A ring of 26 squares around 1/3 of a flux quantum

· · · · A · · ·
· B C D E F G ·
· H I ○ J K L M
N O P Q R S T ·
U V W X Y Z · ·

A flux f = 1/3 threads the hole ○, and the lettered unit squares are field-free, with Neumann walls. Bound the lowest eigenvalue λ₁ of the continuum magnetic Laplacian.

Bounds, including those on the difference between two levels, are rounded outwards (lower ones down, upper ones up). Gaps and that difference come from the printed bounds.

For an upper bound, let ψ have constant modulus, and let its phase change only across the strips from the hole to the outside: D of length 1; HI and QX of length 2; JKLM of length 4. They add like resistors, to Σ1/length = 9/4, so λ₁ ≤ (2π/3)²/(26×9/4) ≤ 0.0750.

From below, split ψ into its means on the squares and a remainder, which costs at least π². That gives 1/λ₁ ≤ 1/a + 1/π², where a is the lowest level of the squares' graph Laplacian, with the phase 2π/3 on PQ and WX. Less 0.0274, that matrix has these Gaussian pivots:

square | neighbours | diagonal | pivot
A | E | 0.9726 | 0.973
B | C H | 1.9726 | 1.973
C | B D I | 2.9726 | 2.466
D | C E | 1.9726 | 1.567
E | A D F J | 3.9726 | 2.306
F | E G K | 2.9726 | 2.539
G | F L | 1.9726 | 1.579
H | B I O | 2.9726 | 2.325
I | C H P | 2.9726 | 1.726
J | E K R | 2.9726 | 2.427
K | F J L S | 3.9726 | 2.863
L | G K M T | 3.9726 | 2.736
M | L | 0.9726 | 0.607
N | O U | 1.9726 | 1.973
O | H N P V | 3.9726 | 2.854
P | I O Q W | 3.9726 | 2.767
Q | P R X | 2.9726 | 2.611
R | J Q S Y | 3.9726 | 3.053
S | K R T Z | 3.9726 | 2.988
T | L S | 1.9726 | 0.780
U | N V | 1.9726 | 1.352
V | O U W | 2.9726 | 1.421
W | P V X | 2.9726 | 1.383
X | Q W Y | 2.9726 | 1.384
Y | R X Z | 2.9726 | 1.411
Z | S Y | 1.9726 | 0.0022

All 26 are positive, so a > 0.0274 and λ₁ ≥ 0.0273. On Crouzeix–Raviart triangles of diameter h:

h | edges | Liu's bound | linear Ritz | gap/Ritz | time
1 | 171 | 0.0296 | 0.0375 | 21% | 30 ms
1/2 | 654 | 0.0316 | 0.0348 | 9.2% | 60 ms
1/4 | 2556 | 0.0325 | 0.0338 | 3.8% | 0.1 s
1/8 | 10104 | 0.03289 | 0.03340 | 1.5% | 0.6 s

Given Liu's bound on a higher level, Lehmann–Goerisch with quartic elements encloses two.

f | graph bound | given | λ₁ | λ₂ | strips' bound
1/16 | 0.00104 | λ₃ ≥ 0.471 | 0.001271 to 0.001272 | 0.1815 to 0.1816 | π²/3744 ≤ 0.00264
1/8 | 0.00416 | λ₃ ≥ 0.476 | 0.005045 to 0.005046 | 0.1747 to 0.1749 | π²/936 ≤ 0.0106
1/4 | 0.0160 | λ₃ ≥ 0.49 | 0.01949 to 0.01950 | 0.1512 to 0.1513 | π²/234 ≤ 0.0422
1/3 | 0.0273 | λ₃ ≥ 0.501 | 0.03313 to 0.03314 | 0.1317 to 0.1318 | 8π²/1053 ≤ 0.0750
3/8 | 0.0333 | λ₃ ≥ 0.505 | 0.04050 to 0.04051 | 0.1220 to 0.1221 | π²/104 ≤ 0.0950
7/16 | 0.0416 | λ₃ ≥ 0.51 | 0.05056 to 0.05057 | 0.1095 to 0.1096 | 49π²/3744 ≤ 0.130
1/2 | 0.0452 | λ₃ ≥ 0.512 | 0.05524 to 0.05526 | 0.1040 to 0.1041 | 2π²/117 ≤ 0.169

At f = 1/2 they avoid crossing by 0.0487 to 0.0489, and the lower quartic state has these probabilities, in percent and uncertified:

  ·   ·   ·   · 2.3   ·   ·   ·
  · 1.2 0.5 0.4 2.4 4.2 5.2   ·
  · 2.1 1.7   ○ 3.8 4.8 5.6 6.2
3.9 3.4 3.5 4.3 4.9 5.4 5.9   ·
4.2 4.1 4.3 4.7 5.3 5.7   ·   ·